Is there a gap in a qutrit chain with the move 11 ↔ 20?

Each site of an infinite chain has the states |0⟩, |1⟩, |2⟩, and H = Σhᵢ, where hᵢ acts on 2 consecutive sites as 2P₁ + P₂, with orthogonal projectors on
P₁: 2|11⟩ − |20⟩
P₂: |10⟩
Bound Δ, the infimum of the positive spectrum over all finite defects and domain walls between zero-energy states.

All bounds are rounded outwards (lower ones down, upper ones up). The percentage width comes from the printed bounds.

The moves conserve the count N(1) + 2N(2). Up to period 3, the repeating patterns on which no term acts are 0, 2, 12 and 122.

Upper bounds. H maps a finite defect in such patterns only to other shapes and positions of it, and any positive level among these is at least Δ. A search of thousands of defects for low levels gave these examples:
- …222 0 222… and …222 11 222… form a closed class, which stays in place. On it 5H = [[2,−4], [−4,8]]. Here there is 1 zero mode, and the next level is 2.
- …000 1 000… cannot move. On it H = 1.
- …222 000… and …222 11 000… form a closed class, which stays in place. On it 5H = [[2,−4], [−4,13]]. Here the lowest level is (15 − √185)/10 ≤ 0.1399.

On 3 sites, h₁+h₂ splits the strings on which it acts into connected classes:
010 (and 4 more with this spectrum): 1
011 020 (and 2 more with this spectrum): [[8,−4], [−4,2]]/5, eigenvalues 0, 2
110 200: [[13,−4], [−4,2]]/5, characteristic polynomial 5x² − 15x + 2, eigenvalues (15 − √185)/10, (15 + √185)/10
111 120 201: [[16,−4,−4], [−4,2,0], [−4,0,2]]/5, eigenvalues 0, 2/5, 18/5

Lower bounds. Let εₘ be the least nonzero level of m consecutive terms with open ends. Terms more than 1 apart commute, so their products are ≥ 0, and ‖h‖ ≤ 2. Squaring the block and adding its translates, as Knabe did, then gives Δ ≥ (mεₘ − 2)/(m − 1), which no length below makes positive. More flexibly, a semidefinite program makes Σᵢⱼhᵢhⱼ/(m − |i − j|) − γΣhᵢ/m + Y⊗1 − 1⊗Y ≥ 0 on the block, where Y acts on the excited states of m − 1 terms, within each class of strings that they connect. Over all translates Y cancels and only distant products are missing, so H² ≥ γH and Δ ≥ γ.
m | largest matrix | εₘ ≥ | in the class of | unknowns in Y | γ | seconds
2 | 3 | 0.1398 | 110 | 2 | fails (≈ −1.2) | 0.02
3 | 5 | 0.1398 | 0110 | 14 | fails (≈ −0.075) | 0.04
4 | 8 | 0.1398 | 00110 | 68 | 0.119 | 0.6
5 | 13 | 0.1398 | 000110 | 288 | 0.119 | 2
6 | 21 | 0.1398 | 0000110 | 1142 | 0.119 | 7
7 | 34 | 0.1398 | 00000110 | 4374 | 0.119 | 40

What mattered at m = 6. Each version of that inequality is limited by a worst block state (uncertified), whose products at distance 0, 1, … add up to about the best γ, in units of its energy. With Y = 0 it has 9, 19, 22, 22, 19, 9% of its energy on successive terms, whereas Y forces equal shares.
version | % of its energy in the leading parts of h | products by distance | γ
Y = 0 | P₁: 100 | 2.000, −2.384, 0.271, 0.0003, ≈0, ≈0 | none
no products beyond distance 1 | P₁: 100 | 2.000, −2.379 | none
full | P₁: 100 | 2.000, −2.133, 0.252, ≈0, ≈0, ≈0 | 0.119

So 0.119 ≤ Δ ≤ 0.1399, a width of 15% of the upper bound.